A one-dimensional cluster A₂B₂ with contact forces

The real line holds two bosons A of mass 1 and two bosons B of mass 2. H = Σpᵢ²/2mᵢ + Σgᵢⱼδ(xᵢ − xⱼ) over six pairs (ħ = 1), where g(AA) = 2, g(AB) = −4 and g(BB) = 1. Is A₂B₂ stable, and where is the bottom E of its spectrum?

Decimal bounds, including those on the margin of stability, are rounded outwards (lower ones down, upper ones up). Percentages come from the printed bounds.

A pair of reduced mass μ has the cusp exp(−κ|x|), with κ = −μg: κ(AA) = −2 × 1/2 = −1, κ(AB) = 4 × 2/3 = 8/3 and κ(BB) = −1 × 1 = −1. So AB is bound at −½ × 8/3 × 4 = −16/3.

Hall–Post: the internal kinetic energy is the sum of the pairs' relative ones with weights (mᵢ + mⱼ)/6, and each weight divides that pair's energy. Dropping the AA and BB repulsion leaves E ≥ −4 × (16/3)/(1/2) = −128/3 ≥ −42.6667.

Barta: E is at least the least Hψ/ψ of any positive ψ. The product ψ of the six cusps cancels every δ, and decays in each gap at the rate a = Σκ of the pairs spanning it. With vᵢ = −∂ᵢ ln ψ/mᵢ, the four orderings up to reflection have
ordering | a | v | Hψ/ψ = −Σ½mv² | probability
AABB | 13/3, 32/3, 13/3 | −13/3, −19/3, 19/6, 13/6 | −169/18 − 361/18 − 361/36 − 169/36 = −265/6 | 5/37
ABAB | 13/3, 10/3, 13/3 | −13/3, 1/2, −1, 13/6 | −169/18 − 1/4 − 1/2 − 169/36 = −89/6 | 16/37
ABBA | 13/3, 10/3, 13/3 | −13/3, 1/2, −1/2, 13/3 | −169/18 − 1/4 − 1/4 − 169/18 = −347/18 | 8/37
BAAB | 13/3, 10/3, 13/3 | −13/6, 1, −1, 13/6 | −169/36 − 1/2 − 1/2 − 169/36 = −187/18 | 8/37
The least value, in AABB, proves E ≥ −265/6 ≥ −44.1667. The probabilities go as 1/Πa, halved for ABBA and BAAB with no separate mirror image, and averaging gives E ≤ −1391/74 ≤ −18.7972.

The v need not be a gradient. Squaring ∂ᵢ + mᵢvᵢ proves E ≥ −max Σ½mv² whenever the separation speeds of two neighbours, before and after their exchange, add up to at least −2g: −4 for AA, 8 for AB and −2 for BB. The optimum rounds to this, with v reversed and negated in mirror images.
ordering | v | Σ½mv²
AABB | −2.64, −4.64, 2.32, 1.32 | 21.3744
ABAB | −4.67, −0.86, 0.18, 3.11 | 21.33235
ABBA | −4.57, 0.5, −0.5, 4.57 | 21.3849
BAAB | −3.19, 1, −1, 3.19 | 21.3522
In ABAB, for instance, AB has 3.81 + 4.19 = 8 with BAAB, BA has 1.04 + 6.96 = 8 with AABB and AB has 2.93 + 5.07 = 8 with ABBA. Hence E ≥ −21.3849.

For an upper bound, let the rate in a gap depend freely on the two groups that it separates: a = 4.4 for A–AB₂, 5.2 for B–A₂B, 9.4 for A₂–B₂ and 4.7 for AB–AB.
ordering | probability | v | Σ½mv² | contacts Σga
AABB | 0.1989 | −4.4, −5, 2.1, 2.6 | 33.35 | 8.8 − 37.6 + 5.2 = −23.6
ABAB | 0.3978 | −4.4, −0.15, −0.5, 2.6 | 16.59 | −17.6 − 18.8 − 20.8 = −57.2
ABBA | 0.2350 | −4.4, −0.15, 0.15, 4.4 | 19.41 | −17.6 + 4.7 − 17.6 = −30.5
BAAB | 0.1683 | −2.6, 0.5, −0.5, 2.6 | 13.77 | −20.8 + 9.4 − 20.8 = −32.2
The unrounded entries give E ≤ −19.9249, and sums of 3, 8 and 24 such functions, with identical particles told apart and then symmetrized, give −20.1159, −20.3420 and −20.3919 (1.3 s).

Against E ≤ −20.3919, relative gaps are 109% for Hall–Post, 117% for Barta and 4.7% for the unrounded v, whose bound is −21.3597 (10 ms). Dropping the AA repulsion lowers that to −24.953. Dropping the BB repulsion lowers that to −23.322. Uncertified, the optimum's multipliers (and the trial state) give probability 0.342 (0.400) to ABAB, 0.300 (0.232) to AABB and 0.233 (0.224) to ABBA, the trial state's three likeliest orderings, while ⟨δ⟩ is 1.47 (1.60) for AA, 2.95 (2.87) for AB and 1.62 (2.02) for BB.

The same bound on the fragments gives thresholds of at least −11.0896 for A + AB₂, −32/3 for AB + AB, at least −9.0001 for B + A₂B and 0 for A₂ + B₂. So A₂B₂ is stable, by at least 9.3023, or about 46% of |E|.